What the relaxed density matrices get wrong

Example 1: the cation C₃H₅O⁺ (SMILES C[C+]=CO), in 6-31G

The cation C₃H₅O⁺ (SMILES C[C+]=CO, with its heavy atoms numbered from the left). Its nuclei are fixed at these points, in Å:
C1 −0.094 −1.94 0
C2 0.023 −0.555 0
C3 0.336 0.69 0
O −0.159 1.892 0
H5 0.272 −2.42 0.913
H6 −1.188 −2.103 0
H7 0.272 −2.42 −0.913
H8 1.455 0.694 0
H9 −1.128 1.946 0
We keep 22 electrons in 42 localized RHF/6-31G orbitals, and freeze 8 core electrons. Filled in Hartree–Fock: 1 = σ(C1–C2), 2 = σ(C1–H5), 3 = σ(C1–H6), 4 = σ(C1–H7), 5 = σ(C2–C3), 6 = πz(C2–C3), 7 = σ(C3–O), 8 = σ(C3–H8), 9 = sp(O), 10 = pz(O), 11 = σ(O–H9). Empty: 12 = σ*(C1–C2), 13 = σ*(C1–H5), 14 = σ*(C1–H6), 15 = σ*(C1–H7), 16 = p(C2), 17 = σ*(C2–C3), 18 = πz*(C2–C3), 19 = σ*(C3–O), 20 = σ*(C3–H8), 21 = σ*(O–H9). Outer (empty, and beyond the valence shells): 22–25 = s, px, py, pz on C1; 26–29 = s, px, py, pz on C2; 30–33 = s, px, py, pz on C3; 34–37 = s, px, py, pz on O; 38 = s on H5; 39 = s on H6; 40 = s on H7; 41 = s on H8; 42 = s on H9.

H is the Hamiltonian in these orbitals, defined by its integrals rounded to doubles, and E₀ is its lowest singlet energy, in this finite basis and not the continuum. Energies are in millihartree, measured from the Hartree–Fock energy, rounded to −190.91413 hartree. Hartree–Fock means the solution that our iterations reach, which need not be the lowest. Bounds are proved, rounding errors included, and other numbers are only computed. The bounds are rounded outwards, and the windows between them come from the printed numbers. A solve can stop short of its optimum, usually by under 0.1 millihartree, so two solves of the same program can differ slightly.

A lower bound L comes from a semidefinite program that writes H − L as a sum of squares, plus terms that vanish at this electron number and spin. The P, Q and G conditions supply the squares O†O in which O is a sum of terms a_p a_q (P), of terms a†_p a†_q (Q), or of terms a†_p a_q and a constant (G). The T2′ condition supplies (C + u)†(C + u) + (C + v)(C + v)†, whose three-body parts cancel. Here C is a sum of cubic terms a†_p a_q a_r, and u and v are sums of single annihilators. The T1 condition supplies C†C + CC† with C a sum of terms a_p a_q a_r. For a singlet, T1 and T2′ each split by the spin of C, into a doublet and a quartet part. The quartet part of T2′ has no u or v, so it is plain T2. The dual program minimizes the energy over one- and two-electron density matrices that give the vanishing terms a zero mean and no allowed square a negative one. No real state need have these relaxed density matrices. A square's mean is a quadratic form in its coefficients, so each condition says that this form's matrix has no negative eigenvalue. To write it, we normal-order the terms with respect to Hartree–Fock, and count distinct products of spin-orbital operators as orthonormal.

An upper bound comes from a trial state, for which we try two or more choices of orbitals and starting point, suggested by a rough solve with the whole T2′ doublet, and keep the most promising. Apart from the bound, we compute the state's second-order perturbation correction, from a random sample of its terms if there are too many to sum. After the rough solve, each solve starts near the trial state's density matrices or from an earlier solution, so a relaxed value that hardly affects the lower bound can stay too close to the trial state's.

A selected-CI trial state of about 2 million determinants in localized orbitals gives E₀ ≤ −401.0, and second-order perturbation theory would lower its energy by 9.6. In the tables of lower bounds, each row adds its own conditions to P, Q and G. T2′ there means its doublet part. Some rows restrict the index triples pqr of C, but not u and v. Occupied means filled in Hartree–Fock, and outer orbitals are the empty ones beyond the valence shells. Before the bound comes the lowest eigenvalue of the added matrix at the relaxed density matrices of P, Q and G, in thousandths. A negative eigenvalue is a violation, and any above −0.05 is shown as 0.
conditions | T2′ triples | lowest eigenvalue | E₀ ≥ | window
(a) P, Q and G alone | 0 | – | −554.6 | 153.6
(b) T2 quartet | – | −16.7 | −506.2 | 105.2
(c) T2′ with q and r occupied | 5082 | −39.3 | −511.6 | 110.6
(d) T2′ with at least two indices occupied | 12584 | −48.2 | −487.9 | 86.9
(e) T2′ in full | 74088 | −60.6 | −416.7 | 15.7

To see how each relaxation gets below the truth, we compare its density matrices with the trial state's, which are themselves only approximate. Write H as its Hartree–Fock energy plus the Fock operator and the repulsion, both normal-ordered with respect to Hartree–Fock. The class (pq|rs) holds the repulsion's terms that move one electron from q to p and another from s to r, and their adjoints, where f is a filled spin orbital and e an empty one. These are their means.
part of H | trial state | (a) | (b) | (c) | (d) | (e)
Fock operator | 457.5 | 768.9 | 710.8 | 787.0 | 729.4 | 521.9
(fe|fe), double excitations | −764.7 | −1063.9 | −977.7 | −943.5 | −920.1 | −811.8
(fe|ef), exchange between a hole and a particle | 145.2 | 248.5 | 216.1 | 242.4 | 223.5 | 161.3
(ff|ee), attraction between a hole and a particle | −445.0 | −1649.3 | −1361.4 | −1484.8 | −1106.3 | −528.0
(ff|ff), scattering of two holes | 116.6 | 613.8 | 487.4 | 522.3 | 351.2 | 139.9
(ee|ee), scattering of two particles | 121.1 | 626.2 | 497.3 | 543.0 | 371.9 | 145.5
(ff|fe), a hole making a particle–hole pair | −10.9 | −41.3 | −32.6 | −57.8 | −41.5 | −16.5
(ee|fe), a particle making a particle–hole pair | −20.8 | −57.3 | −46.0 | −120.1 | −96.1 | −28.9
total, before rounding | −401.0 | −554.5 | −506.1 | −511.6 | −487.9 | −416.6

The Fock operator charges for moving electrons. These are the changes in occupation from Hartree–Fock, in thousandths, for some of the orbitals.
orbital | trial state | (a) | (b) | (c) | (d) | (e)
1 σ(C1–C2) | −27 | −42 | −42 | −36 | −35 | −32
2 σ(C1–H5) | −29 | −52 | −49 | −53 | −49 | −34
3 σ(C1–H6) | −35 | −54 | −55 | −51 | −50 | −41
5 σ(C2–C3) | −25 | −39 | −38 | −33 | −32 | −29
6 πz(C2–C3) | −72 | −188 | −148 | −263 | −222 | −84
7 σ(C3–O) | −29 | −39 | −38 | −34 | −34 | −32
8 σ(C3–H8) | −39 | −58 | −60 | −54 | −54 | −47
9 sp(O) | −20 | −38 | −38 | −33 | −32 | −24
10 pz(O) | −30 | −104 | −82 | −143 | −116 | −37
11 σ(O–H9) | −25 | −35 | −34 | −31 | −30 | −28
12 σ*(C1–C2) | 21 | 37 | 34 | 40 | 37 | 25
13 σ*(C1–H5) | 20 | 33 | 31 | 33 | 31 | 22
14 σ*(C1–H6) | 20 | 36 | 33 | 37 | 33 | 22
16 p(C2) | 36 | 164 | 127 | 210 | 162 | 53
17 σ*(C2–C3) | 20 | 32 | 29 | 34 | 32 | 22
18 πz*(C2–C3) | 78 | 115 | 113 | 135 | 130 | 89
19 σ*(C3–O) | 28 | 50 | 48 | 59 | 52 | 32
20 σ*(C3–H8) | 21 | 43 | 38 | 45 | 40 | 24
21 σ*(O–H9) | 22 | 34 | 34 | 37 | 34 | 24
22 outer s(C1) | 1.2 | 2.1 | 1.9 | 2.1 | 2.1 | 1.5
23 outer px(C1) | 3.6 | 6.2 | 5.8 | 6.2 | 6.0 | 4.3
34 outer s(O) | 4.8 | 7.2 | 6.6 | 6.9 | 6.6 | 5.2
35 outer px(O) | 5.0 | 7.3 | 6.8 | 7.1 | 6.9 | 5.6
38 outer s(H5) | 1.9 | 3.0 | 2.9 | 2.9 | 3.0 | 2.2

Next we sort the amplitudes ⟨a†_a↑ a†_b↓ a_j↓ a_i↑⟩ of the double excitations by their size in the trial state. The entries are the sums of their squares, in thousandths.
size (leaving out those under 0.0003) | number | trial state | (a) | (b) | (c) | (d) | (e)
over 0.03 | 18 | 68.8 | 113 | 96.2 | 92.4 | 87.6 | 71.5
0.01 to 0.03 | 145 | 33.4 | 71.1 | 59.0 | 53.6 | 51.4 | 37.4
0.003 to 0.01 | 958 | 26.1 | 103 | 67.9 | 59.7 | 52.4 | 32.1
0.001 to 0.003 | 2720 | 8.34 | 48.2 | 30.3 | 23.7 | 21.0 | 11.8
0.0003 to 0.001 | 7320 | 2.41 | 27.4 | 15.7 | 9.75 | 8.45 | 4.01

Last, in each class, some of the single means that P, Q and G get most wrong. Each is of a†_p↑ a†_r↓ a_s↓ a_q↑, normal-ordered and in thousandths, and comes after its coefficient (pq|rs) in H.

Double excitations:
p,q,r,s | (pq|rs) | trial state | (a) | (b) | (c) | (d) | (e)
1,16,5,16: σ(C1–C2), p(C2), σ(C2–C3), p(C2) | 29 | −18.6 | −45.3 | −34.8 | −33.5 | −29.9 | −19.6
1,18,6,12: σ(C1–C2), πz*(C2–C3), πz(C2–C3), σ*(C1–C2) | −19 | 16.5 | 39.0 | 31.7 | 25.1 | 23.9 | 17.7
3,14,3,14: σ(C1–H6), σ*(C1–H6), σ(C1–H6), σ*(C1–H6) | 151 | −79.2 | −102.3 | −92.0 | −93.9 | −89.7 | −79.9
5,19,5,20: σ(C2–C3), σ*(C3–O), σ(C2–C3), σ*(C3–H8) | −15 | 5.7 | 27.5 | 16.8 | 17.0 | 12.5 | 6.5
6,16,6,16: πz(C2–C3), p(C2), πz(C2–C3), p(C2) | 19 | −22.8 | −49.8 | −50.5 | −41.5 | −51.2 | −30.7
6,18,8,16: πz(C2–C3), πz*(C2–C3), σ(C3–H8), p(C2) | 49 | −39.4 | −64.8 | −57.3 | −54.4 | −52.7 | −42.7
6,16,10,16: πz(C2–C3), p(C2), pz(O), p(C2) | −3 | 6.5 | 28.7 | 24.9 | 25.2 | 28.8 | 12.6
8,20,8,20: σ(C3–H8), σ*(C3–H8), σ(C3–H8), σ*(C3–H8) | 153 | −79.4 | −104.8 | −94.5 | −96.6 | −92.5 | −80.4
10,18,10,18: pz(O), πz*(C2–C3), pz(O), πz*(C2–C3) | 53 | −35.0 | −59.0 | −55.1 | −45.4 | −45.0 | −37.7

Exchange between a hole and a particle:
p,q,r,s | (pq|rs) | trial state | (a) | (b) | (c) | (d) | (e)
6,16,16,6: πz(C2–C3), p(C2), p(C2), πz(C2–C3) | 19 | −0.7 | −9.7 | −2.5 | −3.4 | 1.1 | −1.3
10,16,16,10: pz(O), p(C2), p(C2), pz(O) | 1 | 0.0 | 10.0 | 6.9 | 14.6 | 9.0 | 0.3
10,18,18,10: pz(O), πz*(C2–C3), πz*(C2–C3), pz(O) | 53 | 4.1 | 9.4 | 5.9 | 10.2 | 8.3 | 5.1

Attraction between a hole and a particle:
p,q,r,s | (pq|rs) | trial state | (a) | (b) | (c) | (d) | (e)
6,6,16,16: πz(C2–C3), πz(C2–C3), p(C2), p(C2) | 464 | −3.4 | −38.2 | −25.7 | −39.9 | −34.3 | −6.0
6,10,16,16: πz(C2–C3), pz(O), p(C2), p(C2) | −19 | 0.6 | 15.1 | 6.9 | 13.5 | 13.4 | 1.7
6,6,18,18: πz(C2–C3), πz(C2–C3), πz*(C2–C3), πz*(C2–C3) | 467 | −20.5 | −38.0 | −38.3 | −44.5 | −38.8 | −22.8

Scattering of two holes:
p,q,r,s | (pq|rs) | trial state | (a) | (b) | (c) | (d) | (e)
3,3,6,6: σ(C1–H6), σ(C1–H6), πz(C2–C3), πz(C2–C3) | 253 | 0.9 | 15.2 | 13.1 | 16.1 | 11.0 | 1.7
6,6,6,6: πz(C2–C3), πz(C2–C3), πz(C2–C3), πz(C2–C3) | 491 | 20.7 | 33.7 | 36.2 | 35.8 | 43.2 | 22.7
6,6,10,10: πz(C2–C3), πz(C2–C3), pz(O), pz(O) | 265 | 1.3 | 18.5 | 17.0 | 24.6 | 23.3 | 2.4

Scattering of two particles:
p,q,r,s | (pq|rs) | trial state | (a) | (b) | (c) | (d) | (e)
16,16,16,16: p(C2), p(C2), p(C2), p(C2) | 589 | 5.9 | 22.7 | 21.7 | 21.8 | 21.6 | 8.0
16,16,18,18: p(C2), p(C2), πz*(C2–C3), πz*(C2–C3) | 420 | 3.0 | 22.5 | 18.7 | 31.2 | 22.3 | 4.4
18,18,18,18: πz*(C2–C3), πz*(C2–C3), πz*(C2–C3), πz*(C2–C3) | 502 | 21.2 | 36.7 | 31.2 | 29.9 | 27.7 | 22.9

A hole making a particle–hole pair:
p,q,r,s | (pq|rs) | trial state | (a) | (b) | (c) | (d) | (e)
1,6,6,12: σ(C1–C2), πz(C2–C3), πz(C2–C3), σ*(C1–C2) | −21 | 0.6 | 6.8 | 3.4 | 6.1 | 3.9 | 0.9
3,6,6,16: σ(C1–H6), πz(C2–C3), πz(C2–C3), p(C2) | −5 | 0.2 | 6.5 | 2.7 | 10.7 | 6.0 | 0.5
6,6,10,18: πz(C2–C3), πz(C2–C3), pz(O), πz*(C2–C3) | −52 | 1.0 | 6.8 | 3.2 | 10.3 | 6.9 | 1.8
10,10,10,18: pz(O), pz(O), pz(O), πz*(C2–C3) | 123 | −1.5 | −9.7 | −6.6 | −9.5 | −7.2 | −2.1

A particle making a particle–hole pair:
p,q,r,s | (pq|rs) | trial state | (a) | (b) | (c) | (d) | (e)
6,18,16,16: πz(C2–C3), πz*(C2–C3), p(C2), p(C2) | 100 | −2.4 | −10.4 | −8.8 | −24.5 | −16.7 | −3.9
10,16,16,18: pz(O), p(C2), p(C2), πz*(C2–C3) | −3 | 0.1 | 8.0 | 3.1 | 13.9 | 8.6 | 0.5

With P, Q and G alone, 19 of the 27 errors here that have a nonzero coefficient lower the energy. Over whole classes, that relaxation's errors are 311.4 in the Fock operator, −299.2 in the double excitations, 103.3 in the exchange, −1204.3 + 497.2 + 505.1 = −202.0 in the attraction and scattering together, and −30.4 − 36.5 = −66.9 in the last two classes.

Example 2: methyl hydroperoxide, in 6-31G

The definitions and methods carry over from above, with every symbol now referring to this example.

Methyl hydroperoxide (CH₄O₂, SMILES COO, with its heavy atoms numbered from the left). Its nuclei are fixed at these points, in Å:
C −0.194 1.15 0
O2 0.566 −0.026 0
O3 −0.321 −1.148 0
H4 −0.821 1.217 −0.894
H5 −0.821 1.217 0.894
H6 0.547 1.947 0
H7 0.294 −1.892 0
We keep 20 electrons in 32 localized RHF/6-31G orbitals, and freeze 6 core electrons. Filled in Hartree–Fock: 1 = σ(C–O2), 2 = σ(C–H4), 3 = σ(C–H5), 4 = σ(C–H6), 5 = sp(O2), 6 = pz(O2), 7 = σ(O2–O3), 8 = sp(O3), 9 = pz(O3), 10 = σ(O3–H7). Empty: 11 = σ*(C–O2), 12 = σ*(C–H4), 13 = σ*(C–H5), 14 = σ*(C–H6), 15 = σ*(O2–O3), 16 = σ*(O3–H7). Outer (empty, and beyond the valence shells): 17–20 = s, px, py, pz on C; 21–24 = s, px, py, pz on O2; 25–28 = s, px, py, pz on O3; 29 = s on H4; 30 = s on H5; 31 = s on H6; 32 = s on H7.

Energies are in millihartree, measured from the Hartree–Fock energy, rounded to −189.71988 hartree.

A selected-CI trial state of about 2 million determinants in localized orbitals gives E₀ ≤ −366.2, and second-order perturbation theory would lower its energy by 3.0.
conditions | T2′ triples | lowest eigenvalue | E₀ ≥ | window
(a) P, Q and G alone | 0 | – | −466.3 | 100.1
(b) T1 | – | −9.7 | −439.2 | 73.0
(c) T2 quartet | – | −9.2 | −432.9 | 66.7
(d) T2′ with p occupied | 10240 | −28.8 | −415.3 | 49.1
(e) T2′ in full | 32768 | −35.9 | −373.0 | 6.8

part of H | trial state | (a) | (b) | (c) | (d) | (e)
Fock operator | 416.2 | 598.2 | 562.0 | 563.6 | 551.6 | 443.4
(fe|fe), double excitations | −714.0 | −920.5 | −867.3 | −854.6 | −812.1 | −735.1
(fe|ef), exchange between a hole and a particle | 144.3 | 204.4 | 188.5 | 184.2 | 182.0 | 150.7
(ff|ee), attraction between a hole and a particle | −408.1 | −1175.1 | −1007.0 | −980.0 | −703.5 | −441.5
(ff|ff), scattering of two holes | 107.8 | 447.7 | 379.8 | 354.4 | 214.4 | 117.2
(ee|ee), scattering of two particles | 108.2 | 428.3 | 349.5 | 340.2 | 217.0 | 117.7
(ff|fe), a hole making a particle–hole pair | −4.5 | −29.4 | −28.5 | −21.6 | −15.6 | −6.0
(ee|fe), a particle making a particle–hole pair | −16.2 | −19.7 | −15.9 | −19.1 | −49.1 | −19.4
total, before rounding | −366.3 | −466.2 | −439.0 | −432.9 | −415.3 | −372.9

These are the changes in occupation from Hartree–Fock, in thousandths, for some of the orbitals.
orbital | trial state | (a) | (b) | (c) | (d) | (e)
1 σ(C–O2) | −31 | −41 | −40 | −39 | −43 | −33
2 σ(C–H4) | −28 | −40 | −38 | −39 | −39 | −30
5 sp(O2) | −21 | −35 | −34 | −34 | −34 | −24
6 pz(O2) | −22 | −56 | −49 | −48 | −39 | −24
7 σ(O2–O3) | −65 | −74 | −74 | −73 | −78 | −68
8 sp(O3) | −21 | −33 | −31 | −31 | −31 | −22
9 pz(O3) | −20 | −47 | −42 | −42 | −33 | −22
10 σ(O3–H7) | −26 | −33 | −33 | −33 | −34 | −28
11 σ*(C–O2) | 32 | 50 | 49 | 48 | 44 | 35
12 σ*(C–H4) | 23 | 36 | 31 | 33 | 29 | 25
14 σ*(C–H6) | 22 | 33 | 30 | 31 | 27 | 23
15 σ*(O2–O3) | 71 | 106 | 105 | 104 | 130 | 76
16 σ*(O3–H7) | 25 | 37 | 37 | 36 | 32 | 26
17 outer s(C) | 1.5 | 2.7 | 2.7 | 2.5 | 2.0 | 1.7
18 outer px(C) | 3.8 | 7.1 | 7.0 | 6.4 | 5.2 | 4.3
21 outer s(O2) | 6.5 | 10.0 | 8.8 | 8.9 | 8.1 | 6.9
22 outer px(O2) | 9 | 13 | 11 | 12 | 11 | 9
29 outer s(H4) | 2.6 | 4.6 | 5.1 | 4.5 | 3.9 | 3.0

Next we sort the amplitudes ⟨a†_a↑ a†_b↓ a_j↓ a_i↑⟩ of the double excitations by their size in the trial state.
size (leaving out those under 0.0003) | number | trial state | (a) | (b) | (c) | (d) | (e)
over 0.03 | 9 | 54.4 | 75.1 | 66.5 | 64.8 | 61.5 | 55.3
0.01 to 0.03 | 126 | 38.3 | 63.4 | 56.4 | 56.6 | 51.4 | 40.4
0.003 to 0.01 | 617 | 18.8 | 60.9 | 42.0 | 39.6 | 31.4 | 20.8
0.001 to 0.003 | 1940 | 6.26 | 34.8 | 22.7 | 21.0 | 13.5 | 7.57
0.0003 to 0.001 | 5404 | 1.77 | 21.5 | 13.7 | 11.2 | 5.94 | 2.49

Last, in each class, some of the single means that P, Q and G get most wrong.

Double excitations:
p,q,r,s | (pq|rs) | trial state | (a) | (b) | (c) | (d) | (e)
1,13,2,14: σ(C–O2), σ*(C–H5), σ(C–H4), σ*(C–H6) | −8 | 3.3 | 21.0 | 12.8 | 11.0 | 6.1 | 3.8
1,14,3,12: σ(C–O2), σ*(C–H6), σ(C–H5), σ*(C–H4) | −8 | 3.4 | 20.9 | 12.7 | 11.0 | 6.1 | 3.8
2,12,2,12: σ(C–H4), σ*(C–H4), σ(C–H4), σ*(C–H4) | 158 | −83.2 | −103.7 | −93.4 | −92.5 | −89.1 | −83.9
2,11,3,14: σ(C–H4), σ*(C–O2), σ(C–H5), σ*(C–H6) | −11 | 6.2 | 28.2 | 15.1 | 18.1 | 9.7 | 6.9
2,13,4,11: σ(C–H4), σ*(C–H5), σ(C–H6), σ*(C–O2) | −11 | 6.0 | 28.1 | 14.7 | 16.9 | 9.2 | 6.6
3,11,4,12: σ(C–H5), σ*(C–O2), σ(C–H6), σ*(C–H4) | −11 | 6.2 | 29.2 | 15.9 | 17.3 | 9.6 | 6.8
4,14,4,14: σ(C–H6), σ*(C–H6), σ(C–H6), σ*(C–H6) | 158 | −82.9 | −103.6 | −93.9 | −92.5 | −88.7 | −83.5

Exchange between a hole and a particle:
p,q,r,s | (pq|rs) | trial state | (a) | (b) | (c) | (d) | (e)
1,11,15,4: σ(C–O2), σ*(C–O2), σ*(O2–O3), σ(C–H6) | 17 | 1.1 | 3.4 | 2.1 | 2.1 | 2.4 | 1.2
6,12,12,6: pz(O2), σ*(C–H4), σ*(C–H4), pz(O2) | 8 | 0.5 | 2.6 | 1.6 | 1.6 | 1.3 | 0.6
6,15,15,6: pz(O2), σ*(O2–O3), σ*(O2–O3), pz(O2) | 27 | −0.4 | −3.1 | −1.7 | −1.5 | −0.4 | −0.5

Attraction between a hole and a particle:
p,q,r,s | (pq|rs) | trial state | (a) | (b) | (c) | (d) | (e)
2,2,15,15: σ(C–H4), σ(C–H4), σ*(O2–O3), σ*(O2–O3) | 253 | −0.6 | −11.9 | −9.9 | −9.6 | −1.0 | −0.7
6,6,15,15: pz(O2), pz(O2), σ*(O2–O3), σ*(O2–O3) | 584 | −2.2 | −14.1 | −12.4 | −11.6 | −8.1 | −2.8

Scattering of two holes:
p,q,r,s | (pq|rs) | trial state | (a) | (b) | (c) | (d) | (e)
3,3,3,3: σ(C–H5), σ(C–H5), σ(C–H5), σ(C–H5) | 691 | 9.1 | 16.4 | 14.6 | 12.8 | 11.9 | 9.4
3,3,4,4: σ(C–H5), σ(C–H5), σ(C–H6), σ(C–H6) | 411 | 1.4 | 8.4 | 7.0 | 5.8 | 3.4 | 1.6
4,4,6,6: σ(C–H6), σ(C–H6), pz(O2), pz(O2) | 292 | 0.2 | 7.5 | 5.9 | 6.6 | 1.8 | 0.3

Scattering of two particles:
p,q,r,s | (pq|rs) | trial state | (a) | (b) | (c) | (d) | (e)
11,11,15,15: σ*(C–O2), σ*(C–O2), σ*(O2–O3), σ*(O2–O3) | 445 | 2.0 | 12.6 | 12.6 | 10.6 | 5.2 | 2.3
15,15,15,15: σ*(O2–O3), σ*(O2–O3), σ*(O2–O3), σ*(O2–O3) | 711 | 25.0 | 35.4 | 36.2 | 34.4 | 32.3 | 26.1

A hole making a particle–hole pair:
p,q,r,s | (pq|rs) | trial state | (a) | (b) | (c) | (d) | (e)
6,6,7,15: pz(O2), pz(O2), σ(O2–O3), σ*(O2–O3) | 189 | −0.3 | −3.0 | −1.7 | −1.8 | −1.3 | −0.4
6,9,7,15: pz(O2), pz(O3), σ(O2–O3), σ*(O2–O3) | −1 | 0.0 | 2.5 | 1.1 | 1.3 | 0.4 | 0.1

A particle making a particle–hole pair:
p,q,r,s | (pq|rs) | trial state | (a) | (b) | (c) | (d) | (e)
5,15,15,15: sp(O2), σ*(O2–O3), σ*(O2–O3), σ*(O2–O3) | 45 | −0.4 | −1.8 | −0.9 | −1.1 | −2.6 | −0.6
7,11,15,11: σ(O2–O3), σ*(C–O2), σ*(O2–O3), σ*(C–O2) | 14 | −0.2 | −1.7 | −0.8 | −1.5 | −2.0 | −0.3
7,16,15,16: σ(O2–O3), σ*(O3–H7), σ*(O2–O3), σ*(O3–H7) | −15 | 0.1 | 1.9 | 0.6 | 1.2 | 1.7 | 0.2

With P, Q and G alone, 15 of the 22 errors here that have a nonzero coefficient lower the energy. Over whole classes, that relaxation's errors are 182.0 in the Fock operator, −206.5 in the double excitations, 60.1 in the exchange, −767.0 + 339.9 + 320.1 = −107.0 in the attraction and scattering together, and −24.9 − 3.5 = −28.4 in the last two classes.